Density-matrix bounds for the H₆⁻ zigzag as it expands, (7e, 6o)

The 6 protons lie in order along a strip of equilateral triangles with the side r = 0.7, 1, 1.3, 1.6, 2, 2.5 and 3 Å. At each point H is the Coulomb Hamiltonian of 7 electrons in the 6 natural orbitals of a ²Ag CASSCF/6-31G solution. The orbitals are instead those of ²Bu at 3 Å. This finite model is defined by its integrals in double precision, and its lower bounds say nothing about the continuum.

Orbitals at 1 Å (C2h labels; main atomic weights):
1 (ag): σ; H3/H4 1s 51%, H2/H5 1s 32%
2 (bu): σ; H1/H6 1s 66%, H3/H4 1s 19%
3 (bu): mixed; H2/H5 1s 66%, H3/H4 1s 28%
4 (ag): σ*; H1/H6 1s 78%, H3/H4 1s 12%
5 (ag): σ*; H2/H5 1s 63%, H3/H4 1s 32%
6 (bu): σ*; H3/H4 1s 47%, H1/H6 1s 31%

E(r) is H's lowest doublet eigenvalue, in millihartree (mEh) from −2.936 hartree. The correlation energy will mean its depth below Φ, the high-spin determinant of these orbitals with most weight in that state. How do the lower bounds hold up along this path, and what do they prove about its shape?

Energy bounds are rounded outwards (lower ones down, upper ones up). The gaps and percentages that follow come from the printed numbers.

⟨H⟩ is linear in the one- and two-electron density matrices (the moments), so its minimum under conditions that every state obeys is a lower bound, here certified in interval arithmetic. The minimizing moments are called the optimum. With annihilators a, occupations n = a†a and their total N, ⟨B†B⟩ ≥ 0 for any linear combination B of monomials aa (D), a†a† (Q) or a†a (G). For aaa (T1) or a†aa (T2), the three-electron terms cancel in ⟨B†B + BB†⟩ ≥ 0. With S_z = S = 1/2, the sum rules are ⟨X(N↑ − 4)⟩ = ⟨X(N↓ − 3)⟩ = ⟨XS₊⟩ = 0 for X = 1 or a†a.

Full CI gives the trial state Ψ, which is numerically exact, so the gaps below are the lower bounds' own slack.
r | state | natural occupations | weight of Φ | correlation energy | E ≤
0.7 Å | ²Ag | 2.00 1.99 1.98 1.00 0.02 0.01 | 0.98 | 31.7 | 477.416
1 Å | ²Ag | 1.99 1.97 1.96 1.00 0.04 0.03 | 0.95 | 53.9 | −53.821
1.3 Å | ²Ag | 1.98 1.94 1.91 1.00 0.10 0.07 | 0.90 | 82.2 | −152.551
1.6 Å | ²Ag | 1.95 1.90 1.81 1.00 0.18 0.15 | 0.81 | 120 | −135.669
2 Å | ²Ag | 1.89 1.82 1.61 1.00 0.36 0.32 | 0.63 | 188 | −78.76
2.5 Å | ²Ag | 1.83 1.64 1.38 1.00 0.58 0.56 | 0.43 | 290 | −26.44
3 Å | ²Bu | 1.95 1.30 1.02 1.01 0.96 0.75 | 0.18 | 425 | 2.06
At 2.5 Å and 3 Å, Φ is a poor reference. It may lie well above the Hartree–Fock determinant, which would make the relative gaps there look smaller.

Lower bounds, with each gap as a share of the correlation energy:
r | DQ | DQG | DQG+T1 | DQG+T1+T2
0.7 Å | 422.6 (173%) | 474.09 (10%) | 476.591 (2.6%) | 477.395 (0.066%)
1 Å | −137.0 (154%) | −61.24 (14%) | −56.15 (4.3%) | −53.917 (0.18%)
1.3 Å | −293.4 (171%) | −164.99 (15%) | −156.95 (5.4%) | −152.907 (0.43%)
1.6 Å | −395 (216%) | −155.03 (16%) | −142.63 (5.8%) | −136.677 (0.84%)
2 Å | −445 (195%) | −109.3 (16%) | −88.85 (5.4%) | −81.57 (1.5%)
2.5 Å | −412 (133%) | −60.6 (12%) | −37.67 (3.9%) | −31.28 (1.7%)
3 Å | −348 (82%) | −19.4 (5.0%) | −4.08 (1.4%) | −0.03 (0.49%)
mean seconds | 0.1 | 0.2 | 0.4 | 2.4

Next is the DQG optimum, uncertified. An eigenvalue is the least value of a condition's mean square over B with coefficients of norm 1 (– if above −10⁻⁵). At 2 Å, 2.5 Å and 3 Å another doublet is so close that the optimum may resemble a mixture of states.
r | DQG gap | largest difference from Ψ's occupations | T1 eigenvalue | T2 eigenvalue | gap closed by T1
0.7 Å | 3.326 | 0.0026 | −0.0026 | −0.0040 | 75%
1 Å | 7.419 | 0.0097 | −0.0077 | −0.012 | 69%
1.3 Å | 12.439 | 0.031 | −0.020 | −0.027 | 65%
1.6 Å | 19.361 | 0.075 | −0.039 | −0.051 | 64%
2 Å | 30.54 | 0.13 | −0.078 | −0.10 | 67%
2.5 Å | 34.16 | 0.074 | −0.10 | −0.14 | 67%
3 Å | 21.46 | 0.20 | −0.12 | −0.16 | 71%

At 0.7 Å, Ψ has the leading weights |222100⟩ 0.981, |212101⟩ 0.0048, |220120⟩ 0.0045 (digits are occupations of that point's natural orbitals, in order). The DQG optimum violates T1, for example on orbitals 2, 3 [mixed] and 5 [σ*]. Take B₁ = a₅↓a₃↓a₃↑ and B₂ = a₅↓a₃↑a₂↓ (braces are anticommutators).
rounded mean of | Ψ | DQG
{B₁†, B₁} = n₃↑n₃↓n₅↓ + (1−n₃↑)(1−n₃↓)(1−n₅↓) = 1 − n₃↑ − n₃↓ − n₅↓ + n₃↑n₃↓ + n₃↑n₅↓ + n₃↓n₅↓ | 0.0025 | 0.0013
{B₂†, B₂} = n₂↓n₃↑n₅↓ + (1−n₂↓)(1−n₃↑)(1−n₅↓) | 0.0018 | 0.0004
{B₁†, B₂} = −[n₃↑n₅↓ − (1−n₃↑)(1−n₅↓)]a†₃↓a₂↓ = (1 − n₃↑ − n₅↓)a†₃↓a₂↓ | −0.0016 | −0.0018
In the last column the cross term's size exceeds the Cauchy–Schwarz limit √(0.0013×0.0004) = 0.0007. For B = B₁ + B₂, ⟨B†B + BB†⟩ = 0.0013 + 0.0004 − 2×0.0018 = −0.0019, against 0.0011 in Ψ. Alone, this 2×2 block, the better of two tried, gives E ≥ 474.15, closing 1.8% of the gap.

At 1 Å, Ψ has the leading weights |222100⟩ 0.953, |212101⟩ 0.013, |220120⟩ 0.013. The DQG optimum violates T2, for example on orbitals 3 [mixed] and 4, 5, 6 [σ*]. Take B₁ = a†₆↑a₄↓a₃↓ and B₂ = a†₆↑a₅↓a₃↓.
rounded mean of | Ψ | DQG
{B₁†, B₁} = n₃↓n₄↓(1−n₆↑) + (1−n₃↓)(1−n₄↓)n₆↑ = n₆↑ + n₃↓n₄↓ − n₃↓n₆↑ − n₄↓n₆↑ | 0.0058 | 0.0034
{B₂†, B₂} = n₃↓n₅↓(1−n₆↑) + (1−n₃↓)(1−n₅↓)n₆↑ | 0.0034 | 0.0002
{B₁†, B₂} = [n₃↓(1−n₆↑) − (1−n₃↓)n₆↑]a†₄↓a₅↓ = (n₃↓ − n₆↑)a†₄↓a₅↓ | 0.0011 | 0.0039
In the last column the cross term's size exceeds the Cauchy–Schwarz limit √(0.0034×0.0002) = 0.0008. For B = B₁ − B₂, ⟨B†B + BB†⟩ = 0.0034 + 0.0002 − 2×0.0039 = −0.0042, against 0.0070 in Ψ. Alone, this 2×2 block gives E ≥ −61.18, closing 0.8% of the gap.

That optimum also violates T1, for example on orbitals 2 [σ], 3 [mixed] and 5 [σ*]. Take B₁ = a₅↓a₂↓a₂↑ and B₂ = a₅↓a₃↓a₃↑.
rounded mean of | Ψ | DQG
{B₁†, B₁} = n₂↑n₂↓n₅↓ + (1−n₂↑)(1−n₂↓)(1−n₅↓) = 1 − n₂↑ − n₂↓ − n₅↓ + n₂↑n₂↓ + n₂↑n₅↓ + n₂↓n₅↓ | 0.0199 | 0.0167
{B₂†, B₂} = n₃↑n₃↓n₅↓ + (1−n₃↑)(1−n₃↓)(1−n₅↓) | 0.0031 | 0.0006
{B₁†, B₂} = [n₅↓ + (1−n₅↓)]a†₂↑a†₂↓a₃↓a₃↑ = a†₂↑a†₂↓a₃↓a₃↑ | 0.0046 | 0.0060
In the last column the cross term's size exceeds the Cauchy–Schwarz limit √(0.0167×0.0006) = 0.0032. For B = B₁ − 2B₂, ⟨B†B + BB†⟩ = 0.0167 + 4×0.0006 − 4×0.0060 = −0.0049, against 0.0139 in Ψ. Alone, this 2×2 block gives E ≥ −61.21, closing 0.4% of the gap.

At 2.5 Å, where the DQG gap is largest in mEh, Ψ has the leading weights |222100⟩ 0.426, |121111⟩ 0.085, |220120⟩ 0.072. The DQG optimum violates T1, for example on orbitals 1 [σ], 3 [mixed] and 4, 5, 6 [σ*]. Take B₁ = a₆↓a₄↓a₃↓, B₂ = a₅↓a₄↓a₁↓ and B₃ = a₆↓a₃↓a₁↓.
rounded mean of | Ψ | DQG
{B₁†, B₁} = n₃↓n₄↓n₆↓ + (1−n₃↓)(1−n₄↓)(1−n₆↓) = 1 − n₃↓ − n₄↓ − n₆↓ + n₃↓n₄↓ + n₃↓n₆↓ + n₄↓n₆↓ | 0.134 | 0.091
{B₂†, B₂} = n₁↓n₄↓n₅↓ + (1−n₁↓)(1−n₄↓)(1−n₅↓) | 0.045 | 0.057
{B₃†, B₃} = n₁↓n₃↓n₆↓ + (1−n₁↓)(1−n₃↓)(1−n₆↓) | 0.055 | 0.040
{B₁†, B₂} = [n₄↓ + (1−n₄↓)]a†₃↓a†₆↓a₅↓a₁↓ = a†₃↓a†₆↓a₅↓a₁↓ | −0.046 | −0.048
{B₁†, B₃} = −[n₃↓n₆↓ − (1−n₃↓)(1−n₆↓)]a†₄↓a₁↓ = (1 − n₃↓ − n₆↓)a†₄↓a₁↓ | −0.002 | −0.025
{B₂†, B₃} = [n₁↓ + (1−n₁↓)]a†₄↓a†₅↓a₆↓a₃↓ = a†₄↓a†₅↓a₆↓a₃↓ | −0.004 | −0.045
For B = B₁ + B₂ + B₃, the last column gives ⟨B†B + BB†⟩ = 0.091 + 0.057 + 0.040 − 2×0.048 − 2×0.025 − 2×0.045 = −0.048, against 0.130 in Ψ. Alone, this 3×3 block gains next to nothing.

That optimum also violates T2, for example on orbitals 2 [σ], 3 [mixed] and 4, 6 [σ*]. Take B₁ = a†₃↓a₄↑a₂↑, B₂ = a†₂↓a₆↑a₄↑ and B₃ = a†₂↓a₄↑a₃↑.
rounded mean of | Ψ | DQG
{B₁†, B₁} = n₂↑(1−n₃↓)n₄↑ + (1−n₂↑)n₃↓(1−n₄↑) = n₃↓ − n₂↑n₃↓ + n₂↑n₄↑ − n₃↓n₄↑ | 0.183 | 0.199
{B₂†, B₂} = (1−n₂↓)n₄↑n₆↑ + n₂↓(1−n₄↑)(1−n₆↑) | 0.083 | 0.139
{B₃†, B₃} = (1−n₂↓)n₃↑n₄↑ + n₂↓(1−n₃↑)(1−n₄↑) | 0.051 | 0.060
{B₁†, B₂} = −[n₄↑ + (1−n₄↑)]a†₂↑a†₂↓a₆↑a₃↓ = −a†₂↑a†₂↓a₆↑a₃↓ | −0.005 | 0.057
{B₁†, B₃} = −[n₄↑ + (1−n₄↑)]a†₂↑a†₂↓a₃↓a₃↑ = −a†₂↑a†₂↓a₃↓a₃↑ | −0.058 | −0.074
{B₂†, B₃} = −[(1−n₂↓)n₄↑ − n₂↓(1−n₄↑)]a†₆↑a₃↑ = (n₂↓ − n₄↑)a†₆↑a₃↑ | 0.023 | 0.066
For B = B₁ − B₂ + 2B₃, the last column gives ⟨B†B + BB†⟩ = 0.199 + 0.139 + 4×0.060 − 2×0.057 − 4×0.074 − 4×0.066 = −0.096, against 0.156 in Ψ. Alone, this 3×3 block gains next to nothing.

One point's lower bound and another's upper bound enclose E(3 Å) − E(1.3 Å), which the trial energies put at 154.611.
conditions | at least | at most | width over that
DQG | −19.4 − (−152.551) = 133.151 | 2.06 − (−164.99) = 167.05 | 22%
DQG+T1 | −4.08 − (−152.551) = 148.471 | 2.06 − (−156.95) = 159.01 | 6.8%
DQG+T1+T2 | −0.03 − (−152.551) = 152.521 | 2.06 − (−152.907) = 154.967 | 1.6%
DQG+T1 proves that 1.3 Å is the lowest of these points in this orbital space, whereas DQG cannot rule out 1.6 Å.